Relaxation rate of a birth–death process with inflow

A count n = 0, 1, 2, … rises by one at rate b(n) = 16 (inflow) and falls by one at rate d(n) = n + 0.2n(n − 1) + 0.02n(n − 1)(n − 2) (decay + pairwise competition + three-body loss). Bound the generator's gap Δ, with no cut-off on n.

Bounds are rounded outwards (lower ones down, upper ones up), and the constant B in Hardy's inequality is rounded up. Percentages come from the printed bounds.

For any observable f, the differences f(n+1) − f(n) decay under a tridiagonal matrix whose row n is −d(n), a(n) = b(n) + d(n+1), −b(n+1). Constants drop out, so its lowest level is Δ. A positive trial vector with successive ratios v(n) gives Chen's Barta-type bound Δ ≥ inf κ(n), κ = a(n) − d(n)/v(n−1) − b(n+1)v(n).
With v = 1, κ = 0.06n² + 0.34n + 1, and runs 1, 1.4, 1.92, 2.56, 3.32, 4.2, …. Its least value is at n = 0, so Δ ≥ 1.

From π(n+1)/π(n) = b(n)/d(n+1), the equilibrium π runs 0.00014, 0.0022, 0.015, 0.055, 0.128, 0.201, 0.223, 0.182, 0.112, 0.054, 0.020, 0.0061, …, with median 6. Hardy's inequality gives Δ ≥ 1/(4B), where B is the largest product of a tail's probability and the resistance Σ1/(πb) between it and the median. From the unrounded π, the largest on each side are 0.2001 × 0.8001 for n ≤ 4 and 0.1943 × 0.6238 for n ≥ 8. So Δ ≥ 1/(4 × 0.161) ≥ 1.55.

To force κ ≥ x, take p(n) = b(n+1)v(n) from the pivots p(n) = a(n) − x − b(n)d(n)/p(n−1):
n | b | d | a | p at x = 4.6, rounded down | at 4.8, up
0 | 16 | 0 | 17 | 12.4 | 12.2
1 | 16 | 1 | 18.4 | 12.5 | 12.3
2 | 16 | 2.4 | 20.32 | 12.6 | 12.4
3 | 16 | 4.32 | 22.88 | 12.7 | 12.6
4 | 16 | 6.88 | 26.2 | 12.9 | 12.7
5 | 16 | 10.2 | 30.4 | 13.1 | 12.8
6 | 16 | 14.4 | 35.6 | 13.4 | 12.8
7 | 16 | 19.6 | 41.92 | 13.9 | 12.7
8 | 16 | 25.92 | 49.48 | 15 | 12.1
9 | 16 | 33.48 | 58.4 | 18 | 9.33
10 | 16 | 42.4 | 68.8 | – | −8.71
As p(9) ≥ b(10), continue with v = 1. Then κ(10 + j) − 4.6 ≥ 0.06j² + 1.54j + 5.8 ≥ 0, so Δ ≥ 4.6. The pivot −8.71 shows that a finite block has a level at or below 4.8, so Δ ≤ 4.8.

The same two tests, with x optimized:
pivots kept | tail v | Δ ≥ | Δ ≤ | width over the best upper bound | seconds
2 | 1 | 1.37 | 13.7 | 262% | 0.05
4 | 1 | 2.38 | 9.50 | 151% | 0.04
6 | 1 | 3.53 | 6.85 | 70% | 0.04
9 | 1 | 4.59 | 5.01 | 8.9% | 0.04
11 | 1 | 4.7035 | 4.744 | 0.86% | 0.04
13 | 1 | 4.71196 | 4.7137 | 0.037% | 0.04
15 | 1 | 4.71226 | 4.71230 | <0.001% | 0.04

So 4.71226 ≤ Δ ≤ 4.71230, a width of under 0.001% of the upper bound. Hardy reaches 33% of that bound, and v = 1 reaches 21%. The test function n has ⟨b⟩/Var n ≈ 16.0/3.17, about 1.07 times that bound (uncertified).